Ground-state bootstrap of coupled anharmonic modes

On the whole of ℝ⁴, with ħ = 1, H = ½(p_x² + p_y² + p_z² + p_w²) + V and
  V = x² + x⁴ + y² + 0.5y⁴ − z² + z⁴ − w² + 0.25w⁴ + 2x²w² − 0.5x²zw − 0.1x²yz + 0.25yz.
Bound the ground energy E₀ on both sides.

Bounds, including derived ones, are rounded outwards (lower ones down, upper ones up). Widths, growth factors and percentages come from the printed numbers.

The ground state is invariant under x → −x and (y, z, w) → (−y, −z, −w). The partial derivatives of V are
  V_x = 4x³ − 0.2xyz − xzw + 4xw² + 2x
  V_y = −0.1x²z + 2y³ + 2y + 0.25z
  V_z = −0.1x²y − 0.5x²w + 4z³ + 0.25y − 2z
  V_w = −0.5x²z + 4x²w + w³ − 2w
Stationarity, ⟨[H, O]⟩ = 0, gives
  O = xp_x: ⟨p_x²⟩ = 4⟨x⁴⟩ − 0.2⟨x²yz⟩ − ⟨x²zw⟩ + 4⟨x²w²⟩ + 2⟨x²⟩
  O = yp_y: ⟨p_y²⟩ = −0.1⟨x²yz⟩ + 2⟨y⁴⟩ + 2⟨y²⟩ + 0.25⟨yz⟩
  O = zp_z: ⟨p_z²⟩ = −0.1⟨x²yz⟩ − 0.5⟨x²zw⟩ + 4⟨z⁴⟩ + 0.25⟨yz⟩ − 2⟨z²⟩
  O = wp_w: ⟨p_w²⟩ = −0.5⟨x²zw⟩ + 4⟨x²w²⟩ + ⟨w⁴⟩ − 2⟨w²⟩
  O = yp_z − zp_y: −0.1⟨x²y²⟩ − 0.5⟨x²yw⟩ + 0.1⟨x²z²⟩ − 2⟨y³z⟩ + 4⟨yz³⟩ + 0.25⟨y²⟩ − 4⟨yz⟩ − 0.25⟨z²⟩ = 0
  O = yp_w − wp_y: −0.5⟨x²yz⟩ + 4⟨x²yw⟩ + 0.1⟨x²zw⟩ − 2⟨y³w⟩ + ⟨yw³⟩ − 4⟨yw⟩ − 0.25⟨zw⟩ = 0
So E₀ = ⟨ε⟩, with ε = 3x⁴ − 0.3x²yz − 1.5x²zw + 6x²w² + 1.5y⁴ + 3z⁴ + 0.75w⁴ + 2x² + 2y² + 0.5yz − 2z² − 2w².

Every state has ⟨O†O⟩ ≥ 0, and the ground state also has ⟨O†[H, O]⟩ ≥ 0, as O cannot lower its energy. For O = ∂_x + W, with a polynomial W, these are ⟨P⟩ ≥ 0 and ⟨N⟩ ≥ 0, where
  P = xV_x + W² − W_x, N = ½V_xx − 2WV_x + 0.5|∇W|², and likewise in the other variables.

From below:
  O = ∂_x + 2.5x: P₁ = 4x⁴ − 0.2x²yz − x²zw + 4x²w² + 8.25x² − 2.5
  O = ∂_y + 1.6y + 0.1z: P₂ = −0.1x²yz + 2y⁴ + 4.56y² + 0.57yz + 0.01z² − 1.6
  O = ∂_z + 0.1y + 0.8z: P₃ = −0.1x²yz − 0.5x²zw + 4z⁴ + 0.01y² + 0.41yz − 1.36z² − 0.8
  O = ∂_w + 0.3w: P₄ = −0.5x²zw + 4x²w² + w⁴ − 1.91w² − 0.3
  ε − 0.5P₁ − 0.5P₂ − 0.5P₃ − 0.5P₄ = x⁴ − 0.1x²yz − 0.5x²zw + 2x²w² + 0.5y⁴ + z⁴ + 0.25w⁴ − 2.125x² − 0.285y² + 0.01yz − 1.325z² − 1.045w² + 2.6
This equals 0.86 + Σ vᵀGv, where the positive pivots of G's Gaussian elimination show that it is a sum of squares:
  v = (w², z², yz, y², x², 1), G = [0.25, 0, 0, 0, 0.45, −0.5225; 0, 1, 0, −0.05, −0.0315, −0.6625; 0, 0, 0.1, 0, −0.05, 0.005; 0, −0.05, 0, 0.5, 0, −0.1425; 0.45, −0.0315, −0.05, 0, 1, −1.0625; −0.5225, −0.6625, 0.005, −0.1425, −1.0625, 1.74], pivots ≈ 0.25, 1.0, 0.10, 0.50, 0.16, 0.026
  v = (xw, xz), G = [1.1, −0.25; −0.25, 0.063], pivots ≈ 1.1, 0.0062
Hence E₀ ≥ 0.86.

From above:
  O = ∂_x + 3.3x: N₅ = −26.4x⁴ + 1.32x²yz + 6.6x²zw − 26.4x²w² − 7.2x² − 0.1yz − 0.5zw + 2w² + 6.445
  O = ∂_y + 2.1y: N₆ = 0.42x²yz − 8.4y⁴ − 5.4y² − 1.05yz + 3.205
  O = ∂_z + 3z − 0.1w: N₇ = 0.6x²yz − 0.02x²yw + 3x²zw − 0.1x²w² − 24z⁴ + 0.8z³w − 1.5yz + 0.05yw + 18z² − 0.4zw + 3.505
  O = ∂_w − 0.1z + 1.7w: N₈ = −0.1x²z² + 2.5x²zw − 13.6x²w² + 0.2zw³ − 3.4w⁴ + 2x² − 0.4zw + 8.3w² + 0.45
  −ε − 0.16N₅ − 0.27N₆ − 0.14N₇ − 0.24N₈ = 1.224x⁴ − 0.1086x²yz + 0.0028x²yw + 0.024x²z² − 0.576x²zw + 1.502x²w² + 0.768y⁴ + 0.36z⁴ − 0.112z³w − 0.048zw³ + 0.066w⁴ − 1.328x² − 0.542y² + 0.0095yz − 0.007yw − 0.52z² + 0.232zw − 0.312w² − 2.49525
This equals −3.25 + Σ vᵀGv:
  v = (w², zw, z², yw, yz, y², x², 1), G = [0.066, −0.024, −0.012, 0, 0, −0.005, 0.261, −0.156; −0.024, 0.024, −0.056, 0, −0.001, −0.009, −0.108, 0.116; −0.012, −0.056, 0.36, 0.001, 0, −0.02, −0.031, −0.26; 0, 0, 0.001, 0.01, 0.009, 0, 0.0014, −0.0035; 0, −0.001, 0, 0.009, 0.04, 0, −0.0543, 0.00475; −0.005, −0.009, −0.02, 0, 0, 0.768, 0, −0.271; 0.261, −0.108, −0.031, 0.0014, −0.0543, 0, 1.224, −0.664; −0.156, 0.116, −0.26, −0.0035, 0.00475, −0.271, −0.664, 0.75475], pivots ≈ 0.066, 0.015, 0.12, 0.010, 0.032, 0.73, 0.064, 0.028
  v = (xw, xz), G = [0.98, −0.18; −0.18, 0.086], pivots ≈ 0.98, 0.053
Hence E₀ ≤ 3.25.

Give weight 1 to x, y, z and w and weight 2 to each momentum. Both conditions, for all O up to a total weight, and stationarity, for products of two such O, form a semidefinite program in the moments. Its least and greatest ⟨H⟩ bound E₀, and its duals are checked exactly. The width between the bounds is relative to the zero-point energy, E₀ − min V ≈ 3.42.

constraints | free moments | lower | upper | width | seconds
⟨V⟩ with position moments only | 29 | −1.2579 | none | — | 0.05
weight 2, without ⟨O†[H, O]⟩ ≥ 0 | 26 | 1.00 | none | — | 0.07
weight 2 (19 operators) | 26 | 1.00 | 3.14 | 0.63 | 0.1
weight 3 (55 operators) | 88 | 2.144 | 2.41 | 0.078 | 1
weight 4 (140 operators) | 228 | 2.16569 | 2.181 | 0.0045 | 25

Trial states give E₀ ≤ 2.193 (Hartree product) and E₀ ≤ 2.16600 (15 oscillator states a variable). The bootstrap's upper bound passes the first at weight 4.

With constraints left out at weight 3, each bound's distance from the opposite end of the best interval, [2.16569, 2.16600], grows by the factor in brackets:

restriction | lower | upper
momenta appear in no product | 2.131 (×1.6) | 3.02 (×3.5)
no O above weight 2 mixes three variables | 2.144 (×1.0) | 2.41 (×1.0)
⟨O†[H, O]⟩ ≥ 0 only to weight 2, stationarity kept | 1.00 (×53) | 3.14 (×4.0)
⟨O†O⟩ only to weight 2 | 1.00 (×53) | 3.14 (×4.0)
no O of weight 3 acts on w | 1.55 (×28) | 2.64 (×1.9)

The same constraints bound other means. The further columns are uncertified.

mean of | certified at weight 3 | a loose optimum at weight 2, without ⟨O†[H, O]⟩ ≥ 0 | Hartree product state
x² | [0.175, 0.204] | 0.2042 | 0.19
y² | [0.2645, 0.2691] | 0.31 | 0.27
z² | [0.344, 0.427] | 0.66 | 0.38
w² | [0.62, 1.07] | 1.68 | 0.76
x²y² | [0.046, 0.061] | 0.076 | 0.050
zw | [−0.10, 0.17] | 0 within 10⁻⁴ | 0 within 10⁻⁴
yw | [−0.018, 0.013] | 0 within 10⁻⁴ | 0 within 10⁻⁴
x⁴ | [0.093, 0.127] | 0.2093 | 0.10
p_x² | [1.27, 1.44] | 1.22 | 1.34

The loose optimum has ⟨x⁴⟩/⟨x²⟩² = 5.02, while the true ratio is in [2.2, 4.2]. O = −0.01y + 0.07z + w + 0.01x²z has zero mean, ⟨O[H, O]⟩ ≤ 0.5027 and ⟨O²⟩ ≥ 0.6254, so E₁ − E₀ ≤ 0.804 (diagonalization gives 0.601). A Gaussian with variances 0.19, 0.26, 0.34 and 0.62 gives E₀ ≤ 2.279, above the best upper bound by 3.3% of the zero-point energy.